Which of P, Q, G, T1 and T2 are needed: one Si–C σ bond and two Si–H σ bonds of silylacetylene with its C2–Si bond stretched to 3.30 Å

Silylacetylene (C₂H₄Si, SMILES C#C[SiH3], with its heavy atoms numbered from the left), with its C2–Si bond stretched from 1.85 to 3.30 Å. Bond lengths in Å: Si–H5, Si–H6 1.47. We keep 6 electrons in 6 localized RHF/def2-SVP orbitals, and freeze the other 24. Filled in the mean field: 1 = σ(Si–H5), 2 = σ(Si–H6), 3 = σ(C2–Si). Empty: 4 = σ*(C2–Si), 5 = σ*(Si–H5), 6 = σ*(Si–H6).

H = Σ h_pq E_pq + ½ Σ (pq|rs)(E_pq E_rs − δ_qr E_ps), where E_pq = a_p†a_q + b_p†b_q, and a and b annihilate up and down electrons. Our bounds are for this finite model, defined by these rounded integrals, with h_pq = h_qp, (pq|rs) = (qp|rs) = (rs|pq) and all others zero. Repulsion integrals under 10 were replaced by their mean field. All energies are in millihartree.
h11 = −2158, h22 = −2158, h33 = −1631, h44 = −1653, h55 = −1527, h66 = −1527, h12 = −74, h14 = 12, h15 = −46, h16 = −62, h23 = −1, h24 = 12, h25 = −62, h26 = −46, h34 = 111, h35 = −27, h36 = −27, h45 = 64, h46 = 64, h56 = −74
(11|11) = 592, (11|22) = 275, (11|33) = 189, (11|44) = 295, (11|55) = 496, (11|66) = 293, (22|22) = 592, (22|33) = 189, (22|44) = 295, (22|55) = 293, (22|66) = 496, (33|33) = 477, (33|44) = 313, (33|55) = 201, (33|66) = 201, (44|44) = 347, (44|55) = 297, (44|66) = 297, (55|55) = 464, (55|66) = 302, (66|66) = 464
(14|14) = 20, (15|15) = 115, (16|16) = 16, (24|24) = 20, (25|25) = 16, (26|26) = 115, (34|34) = 92, (45|45) = 22, (46|46) = 22, (56|56) = 20
(11|13) = −14, (11|15) = −78, (11|24) = 11, (11|25) = 36, (11|26) = 41, (11|34) = −55, (11|35) = 29, (11|46) = 18, (11|56) = 21, (22|14) = 11, (22|15) = 41, (22|16) = 36, (22|23) = −14, (22|26) = −78, (22|34) = −55, (22|36) = 29, (22|45) = 18, (22|56) = 21, (33|14) = −17, (33|15) = 21, (33|24) = −17, (33|26) = 21, (33|34) = 107, (33|35) = −20, (33|36) = −20, (33|45) = −27, (33|46) = −27, (44|15) = 38, (44|26) = 38, (44|34) = −12, (55|15) = −67, (55|25) = 24, (55|26) = 39, (55|34) = −53, (55|35) = 25, (55|46) = 10, (55|56) = 12, (66|15) = 39, (66|16) = 24, (66|26) = −67, (66|34) = −53, (66|36) = 25, (66|45) = 10, (66|56) = 12
(12|15) = 11, (12|26) = 11, (13|15) = 12, (14|24) = 10, (14|45) = 17, (15|16) = 11, (15|34) = −11, (16|56) = 12, (23|26) = 12, (24|46) = 17, (25|26) = 11, (25|56) = 12, (26|34) = −11, (34|35) = −17, (34|36) = −17

We want the energy E of the lowest singlet to within 0.4. In which order should the standard conditions be added, and which make others redundant? The variational 2-RDM (two-electron reduced density matrix) lower bound, or bootstrap, is a semidefinite program. Its unknowns are the one- and two-body moments (expectation values), and it minimizes ⟨H⟩ under conditions that the true state meets. The moments that it finds, the minimizer, need not be those of any state. They can be taken real, and averaged over spin rotations. They obey the sum rules ⟨N⟩ = 6, ⟨E_pq N⟩ = 6⟨E_pq⟩ and ⟨S²⟩ = 0, with ⟨b_p†a_q S₊⟩ = 0 since S₊ = Σ a_p†b_p annihilates a singlet. The usual conditions are ⟨O†O⟩ ≥ 0 for every O that removes two electrons (the P condition), adds two (Q) or moves one (G), and each splits into a singlet and a triplet block by the spin of O. We start with G alone. We leave aside doublet T2, which is by far the largest block. At each step we try several further conditions, and keep the cheapest that meets the target, or else the cheapest that gains at least nine tenths as much as the best.

For orbital 1, say, α1 = a1†a1, β1 = b1†b1, α1′ = 1 − α1, n1 = E11, m1 = 2 − n1, S1 is its spin, and z1 and d1 project on zero and double occupation. A configuration lists the number of electrons in each orbital. The upper bound comes from a trial state, here the lowest singlet eigenvector, at −7667.217. Its main configurations, with their weights rounded down, are 222000 91.4%, 220200 4.1%, 221100 1.5%, 202002 0.80%, 022020 0.80%, 220110 0.36%. Numbers are computed in floating point unless they are called proved. Proved bounds are rounded outwards. Unproved energies and gains can be off by 1 in their last digit, as we round them so that they add up. Working uses the printed numbers, an expectation value given without working uses the unrounded moments, and a 0 may be a small number rounded.

Step 1. G alone gives −7687.060, which leaves a gap of 19.843. We show a few of the moments, rounded, in units of 10⁻³. We mostly pick ones that differ a lot from the trial state's, or that a test below depends on.
moment | meaning | trial state | minimizer
n4 | electrons in σ*(C2–Si) | 110 | 176
m1n4 | holes in σ(Si–H5) times electrons in σ*(C2–Si) | 4 | 89
m2n4 | holes in σ(Si–H6) times electrons in σ*(C2–Si) | 4 | 89
E41² | a pair from σ(Si–H5) to σ*(C2–Si) | −27 | −271
E51² | a pair from σ(Si–H5) to σ*(Si–H5) | −185 | −241
E52² | a pair from σ(Si–H6) to σ*(Si–H5) | −17 | −225
E62² | a pair from σ(Si–H6) to σ*(Si–H6) | −185 | −240
Against the trial state, the minimizer changes the terms of H that move no electrons by +22.95. Among the others, it saves most on moving a pair from σ(Si–H5) to σ*(Si–H5) (−6.40), then a pair from σ(Si–H6) to σ*(Si–H6) (−6.39), then a pair from σ(Si–H5) to σ*(C2–Si) (−4.88).
With K = n4 + n5 + n6 electrons excited, ⟨K(K − 1)⟩/⟨K⟩ would be 1 for double excitations alone. It is 0.95 in the trial state and 2.05 in the minimizer, whose excitations come in larger bunches.

To find the numbered tests, we scan thousands of simple inequalities at the minimizer, and pick a few that it breaks, favouring short ones with a large estimated gain.

(1) This tests the amplitude for moving a pair from σ(Si–H5) to σ*(C2–Si) with the Q operators u = a1†b1†, v = a4†b4† and w = a5†b5†.
⟨u†u⟩ = ⟨α1′β1′⟩ = ⟨z1⟩ = 12
⟨v†v⟩ = ⟨α4′β4′⟩ = ⟨1 − n4 + d4⟩ = 1000 − 176 + 70 = 894
⟨w†w⟩ = ⟨α5′β5′⟩ = ⟨1 − n5 + d5⟩ = 1000 − 35 + 12 = 977
⟨u†v⟩ = ⟨a4†b4†b1a1⟩ = ⟨½ E41²⟩ = ½(−271) = −135.5
⟨u†w⟩ = ⟨a5†b5†b1a1⟩ = ⟨½ E51²⟩ = ½(−241) = −120.5
⟨v†w⟩ = ⟨a5†b5†b4a4⟩ = ⟨½ E54²⟩ = ½(−8) = −4
For O = 8u + v + w, ⟨O†O⟩ = 64(12) + 894 + 977 + 16(−135.5) + 16(−120.5) + 2(−4) = −1465, which is impossible. The trial state gives 821.

(2) This tests the amplitude for moving a pair from σ(Si–H5) to σ*(Si–H5) with the P operators u = a5b5, v = a1b1 and w = a2b2.
⟨u†u⟩ = ⟨α5β5⟩ = ⟨d5⟩ = 12
⟨v†v⟩ = ⟨α1β1⟩ = ⟨1 − m1 + z1⟩ = 1000 − 53 + 12 = 959
⟨w†w⟩ = ⟨α2β2⟩ = ⟨1 − m2 + z2⟩ = 1000 − 53 + 12 = 959
⟨u†v⟩ = ⟨a5†b5†b1a1⟩ = ⟨½ E51²⟩ = ½(−241) = −120.5
⟨u†w⟩ = ⟨a5†b5†b2a2⟩ = ⟨½ E52²⟩ = ½(−225) = −112.5
⟨v†w⟩ = ⟨a2†b2†b1a1⟩ = ⟨½ E21²⟩ = ½(−12) = −6
For O = 12u + v + w, ⟨O†O⟩ = 144(12) + 959 + 959 + 24(−120.5) + 24(−112.5) + 2(−6) = −1958, which is impossible. The trial state gives 848.

Erdahl's T1 condition is ⟨O†O + OO†⟩ ≥ 0 for any sum O of products of three annihilators. The three-body terms cancel. T2 is like T1, but for products of a creator followed by two annihilators. Doublet or quartet limits O to that spin.
A condition's cost is its number of Lagrange multipliers: one for an equation or inequality, and r(r + 1)/2 for each spin block with r rows, which makes 2034 for P, Q and G. Its least eigenvalue is that of its matrix at the current minimizer, in the moments' units, with a row for each distinct product of operators. Its gain is the rise in the bound when we add it and solve again.
condition | cost | least eigenvalue | gain
singlet P | 231 | −75 | 8.202
triplet P | 120 | −2.4 | 0.803
singlet Q | 231 | −104 | 14.025
triplet Q | 120 | −7.6 | 0.498
doublet T1 | 2485 | −105 | 17.102
quartet T1 | 210 | −10 | 0.989
quartet T2 | 4095 | −58 | 16.385
We keep doublet T1, and the gap falls to 2.741.

Step 2. The unit is now 10⁻⁴.
moment | meaning | trial state | minimizer
m3 | holes in σ(C2–Si) | 1180 | 1148
m1n4 | holes in σ(Si–H5) times electrons in σ*(C2–Si) | 38 | 293
m2n4 | holes in σ(Si–H6) times electrons in σ*(C2–Si) | 39 | 293
E51² | a pair from σ(Si–H5) to σ*(Si–H5) | −1849 | −1982
E62² | a pair from σ(Si–H6) to σ*(Si–H6) | −1849 | −1982
⟨K(K − 1)⟩/⟨K⟩ is 1.28, against 0.95 in the trial state.

(3) This tests the amplitude for moving an electron from σ*(C2–Si) to σ*(Si–H5) with the Q operators u = b3†b4†, v = b3†b5† and w = b3†b6†.
⟨u†u⟩ = ⟨β3′β4′⟩ = ⟨½ m3 − ¼ m3n4 + ⅓ S3·S4⟩ = ½(1148) − ¼(2051) + ⅓(−122) ≈ 20.6
⟨v†v⟩ = ⟨β3′β5′⟩ = ⟨½ m3 − ¼ m3n5 + ⅓ S3·S5⟩ = ½(1148) − ¼(113) + ⅓(−12) ≈ 542
⟨w†w⟩ = ⟨β3′β6′⟩ = ⟨½ m3 − ¼ m3n6 + ⅓ S3·S6⟩ = ½(1148) − ¼(113) + ⅓(−12) ≈ 542
⟨u†v⟩ = ⟨−b5†b4β3′⟩ = ⟨−⅙ E54m3 − ⅙ E53E34⟩ = −⅙(−435) − ⅙(−279) = 119
⟨u†w⟩ = ⟨−b6†b4β3′⟩ = ⟨−⅙ E64m3 − ⅙ E63E34⟩ = −⅙(−435) − ⅙(−280) ≈ 119
⟨v†w⟩ = ⟨−b6†b5β3′⟩ = ⟨−⅙ E65m3 − ⅙ E63E35⟩ = −⅙(102) − ⅙(72) = −29
For O = 5u − v − w, ⟨O†O⟩ = 25(20.6) + 542 + 542 − 10(119) − 10(119) + 2(−29) = −839, which is impossible. The trial state gives 49.

(4) This tests the amplitude for moving a pair from σ(Si–H5) to σ*(Si–H5) with the P operators u = a5b5 and v = a1b1.
⟨u†u⟩ = ⟨α5β5⟩ = ⟨d5⟩ = 82
⟨v†v⟩ = ⟨α1β1⟩ = ⟨1 − m1 + z1⟩ = 10000 − 286 + 130 = 9844
⟨u†v⟩ = ⟨a5†b5†b1a1⟩ = ⟨½ E51²⟩ = ½(−1982) = −991
For O = 11u + v, ⟨O†O⟩ = 121(82) + 9844 + 22(−991) = −2036, which is impossible. The trial state gives 328.

condition | cost | least eigenvalue | gain
singlet P | 231 | −56 | 1.713
triplet P | 120 | −17 | 1.013
singlet Q | 231 | −51 | 1.706
triplet Q | 120 | −33 | 0.904
quartet T1 | 210 | −2.1 | 0.022
quartet T2 | 4095 | −19 | 0.487
The last addition has raised the gain of triplet P from 0.803 to 1.013. We keep singlet P, and the gap falls to 1.028.

Step 3.
moment | meaning | trial state | minimizer
z2 | σ(Si–H6) empty | 92 | 102
m1m2 | holes in σ(Si–H5) times holes in σ(Si–H6) | 8 | 113
m2n4 | holes in σ(Si–H6) times electrons in σ*(C2–Si) | 39 | 143
E21 | an electron from σ(Si–H5) to σ(Si–H6) | 24 | 56
E43 | an electron from σ(C2–Si) to σ*(C2–Si) | −1295 | −1286
⟨K(K − 1)⟩/⟨K⟩ is 1.11, against 0.95 in the trial state.

(5) This tests the amplitude for moving an electron from σ(Si–H5) to σ(Si–H6) with the T2 operators u = b1†a1a2 and v = b2†a1a2, writing (u,v) for ⟨u†v + vu†⟩.
(u,u) = ⟨α1β1′α2 + α1′β1α2′⟩ = ⟨½ m1 − z1 + ⅔ S1·S2⟩ = ½(233) − 102 + ⅔(−9) = 8.5
(v,v) = ⟨α1α2β2′ + α1′α2′β2⟩ = ⟨½ m2 − z2 + ⅔ S1·S2⟩ = ½(233) − 102 + ⅔(−9) = 8.5
(u,v) = ⟨−b2†b1 + b2†b1α1′ + b2†b1α2′⟩ = ⟨−½ E21 + ½ m2E21 + ½ E21m1⟩ = −½(56) + ½(16) + ½(16) = −12
For O = u + v, (O,O) = 8.5 + 8.5 + 2(−12) = −7, which is impossible. The trial state gives 4.2.

condition | cost | least eigenvalue | gain
triplet P | 120 | −2.7 | 0.063
singlet Q | 231 | −21 | 0.393
triplet Q | 120 | −9.1 | 0.128
quartet T1 | 210 | −0.23 | 0.000
quartet T2 | 4095 | −9.9 | 0.427
The last addition has cut the gain of triplet P from 1.013 to 0.063. We keep singlet Q, and the gap falls to 0.635.

Step 4.
moment | meaning | trial state | minimizer
z1 | σ(Si–H5) empty | 92 | 97
m1m2 | holes in σ(Si–H5) times holes in σ(Si–H6) | 8 | 54
m1n4 | holes in σ(Si–H5) times electrons in σ*(C2–Si) | 38 | 85
E21 | an electron from σ(Si–H5) to σ(Si–H6) | 24 | 33
E41E42 | electrons from σ(Si–H5) to σ*(C2–Si) and from σ(Si–H6) to σ*(C2–Si) | −185 | −301
Against the trial state, the minimizer changes the terms of H that move no electrons by +1.59. Among the others, it saves most on moving two electrons from σ(Si–H5) and σ(Si–H6) to σ*(C2–Si) (−0.23), then a pair from σ(Si–H5) to σ*(Si–H5) (−0.20), then a pair from σ(Si–H6) to σ*(Si–H6) (−0.20).

(6) This tests the amplitude for moving an electron from σ(Si–H5) to σ(Si–H6) with the T2 operators u = b1†a1a2, v = b2†a1a2 and w = b1†a2a4.
(u,u) = ⟨α1β1′α2 + α1′β1α2′⟩ = ⟨½ m1 − z1 + ⅔ S1·S2⟩ = ½(204) − 97 + ⅔(−4) ≈ 2.3
(v,v) = ⟨α1α2β2′ + α1′α2′β2⟩ = ⟨½ m2 − z2 + ⅔ S1·S2⟩ = ½(204) − 97 + ⅔(−4) ≈ 2.3
(w,w) = ⟨β1′α2α4 + β1α2′α4′⟩ = ⟨½ m2 − ¼ m1m2 + ¼ m1n4 − ¼ m2n4 + ⅓ S1·S2 + ⅓ S1·S4 + ⅓ S2·S4⟩ = ½(204) − ¼(54) + ¼(85) − ¼(85) + ⅓(−4) + ⅓(−1) + ⅓(−1) = 86.5
(u,v) = ⟨−b2†b1 + b2†b1α1′ + b2†b1α2′⟩ = ⟨−½ E21 + ½ m2E21 + ½ E21m1⟩ = −½(33) + ½(13) + ½(13) = −3.5
(u,w) = ⟨−a4†a1β1′ + a4†a1α2′⟩ = ⟨−½ E41m1 + ⅙ E41m2 + ⅙ E42E21⟩ = −½(−4) + ⅙(35) + ⅙(20) ≈ 11.2
(v,w) = ⟨a4†b2†b1a1⟩ = ⟨½ E21E41⟩ = ½(2) = 1
For O = 7u + 6v − w, (O,O) = 49(2.3) + 36(2.3) + 86.5 + 84(−3.5) − 14(11.2) − 12(1) ≈ −181, which is impossible. The trial state gives 235.

condition | cost | least eigenvalue | gain
triplet P | 120 | −1.9 | 0.004
triplet Q | 120 | −0.89 | 0.004
quartet T1 | 210 | −0.56 | 0.003
quartet T2 | 4095 | −7.6 | 0.260
We keep quartet T2, and the gap falls to 0.375.

That meets the target. Have later blocks made earlier ones redundant? We try without each, as long as one of P, Q and G stays whole to keep the moments bounded.
without | cost saved | gap
doublet T1 | 2485 | 0.598
singlet P | 231 | 0.729
singlet Q | 231 | 0.601
quartet T2 | 4095 | 0.635
The target needs each of these.

T2′ extends T2 by letting each of its two squares add its own single annihilators, on any of the same orbitals, to O.
We are left with singlet G, triplet G, doublet T1, singlet P, singlet Q and quartet T2, which cost 8374 and leave 0.375. For comparison, P, Q and G leave 3.594, and all nine blocks leave 0.375. Adding all of T2′ to those, at a cost of 30201, would leave 0.035.

For the conditions that we kept, the Lagrange multipliers write H as a constant plus terms with nonnegative expectation values (a sum-of-squares certificate, too long to print). Rounding them and the trial state, checking in exact arithmetic and rounding the result outwards proves −7667.593 ≤ E ≤ −7667.217.
Evaluating the certificate in the trial state shows where the remaining gap is, rounded so as to add up: 0.069 in singlet G, 0.021 in triplet G, 0.098 in doublet T1, 0.025 in singlet P, 0.024 in singlet Q and 0.138 in quartet T2.